Is there a bond in the 2pσ state of LiH³⁺?

An electron in ℝ³ has H = −½Δ − 3/r_A − 1/r_B in atomic units, with A and B fixed R apart. In ξ = (r_A+r_B)/R and η = (r_B−r_A)/R, the level that becomes 2p in the united atom, 2pσ, has axial angular momentum m = 0, no node in ξ and one node in η. With its energy E(R), does W = E + 3/R have a well, or dip under its limit at infinite R?

Bounds are rounded outwards (lower ones down, upper ones up), with distances after "good to" rounded up. The percentage and the limit on t come from the printed numbers, and are rounded down.

1sσ and 2pσ never cross, so at large R they end at −9/2 (n = 1 on A) and −9/8 (n = 2 on A), 2pσ with parabolic numbers n₁ = 0, n₂ = 1. There W ≈ −9/8 + 2/R − 1/R² − 2/(3R³) (uncertified), which repels at long range through the charges 1 and 2 of the fragments.

With E = −2p²/R², 2r_Ar_B(H−E) is the sum of X = −∂(ξ²−1)∂ + p²(ξ²−1) − 4Rξ on ξ > 1 and Y = −∂(1−η²)∂ + p²(1−η²) − 2Rη on |η| < 1. X's lowest eigenvalue α and Y's second β grow with p and cancel at the level, so 2pσ lies above a trial energy exactly when α + β > 0 there. On Laguerre and Legendre series, X and Y are diagonal plus a sum of squares. Dropping the squares beyond a cut gives exact floors under α and β, and zeroing the coefficients beyond it gives ceilings. At R = 2.7, cuts at N Laguerre and L Legendre terms give:
N | L | W ≥ | W ≤ | above −9/8?
2 | 3 | −1.229 | −0.561 | undecided
2 | 5 | −0.691 | −0.647 | yes
2 | 7 | −0.652 | −0.650 | yes

By the virial theorem the product RE falls as R grows, with slope −⟨−½Δ⟩. So a floor under E at R keeps W ≥ −9/8 inwards as far as (RE + 3)/(−9/8). From R = 20:
E(20) ≥ −1.178, so RW ≥ 20×(−1.178) + 3 = −20.56, good to 18.3.
E(18.3) ≥ −1.19, so RW ≥ 18.3×(−1.19) + 3 = −18.777, good to 16.7.
E(16.7) ≥ −1.19, so RW ≥ 16.7×(−1.19) + 3 = −16.873, good to 15.
E(15) ≥ −1.2, so RW ≥ 15×(−1.2) + 3 = −15, good to 13.4.
E(13.4) ≥ −1.21, so RW ≥ 13.4×(−1.21) + 3 = −13.214, good to 11.8.
E(11.8) ≥ −1.22, so RW ≥ 11.8×(−1.22) + 3 = −11.396, good to 10.2.
E(10.2) ≥ −1.24, so RW ≥ 10.2×(−1.24) + 3 = −9.648, good to 8.6.
E(8.6) ≥ −1.26, so RW ≥ 8.6×(−1.26) + 3 = −7.836, good to 7.
E(7) ≥ −1.3, so RW ≥ 7×(−1.3) + 3 = −6.1, good to 5.5.
E(5.5) ≥ −1.35, so RW ≥ 5.5×(−1.35) + 3 = −4.425, good to 4.
E(4) ≥ −1.49, so RW ≥ 4×(−1.49) + 3 = −2.96, good to 2.7.
E(2.7) ≥ −1.77, so RW ≥ 2.7×(−1.77) + 3 = −1.779, good to 1.6.
E(1.6) ≥ −2.16, so RW ≥ 1.6×(−2.16) + 3 = −0.456, good to 0.5.
E(0.5) ≥ −2.17, so RW ≥ 0.5×(−2.17) + 3 = 1.915, which isn't negative.
These 14 steps (0.1 s) prove W ≥ −9/8 for all R ≤ 20. They exclude neither a well above −9/8 nor one beyond 20. The 2/R alone would allow steps of 2/(9/8) ≈ 1.78; the first is 1.7, and the shortest but the last 1.1.

At R = 2.7, E ≤ −1.7619 lies at least 0.636 under −9/8, which is at least 57.2% of the repulsion 3/2.7. Multiplying both charges by t and dividing R by t multiplies E by t² and the repulsion by t³, so 2pσ would dip under its limit for t < 0.572.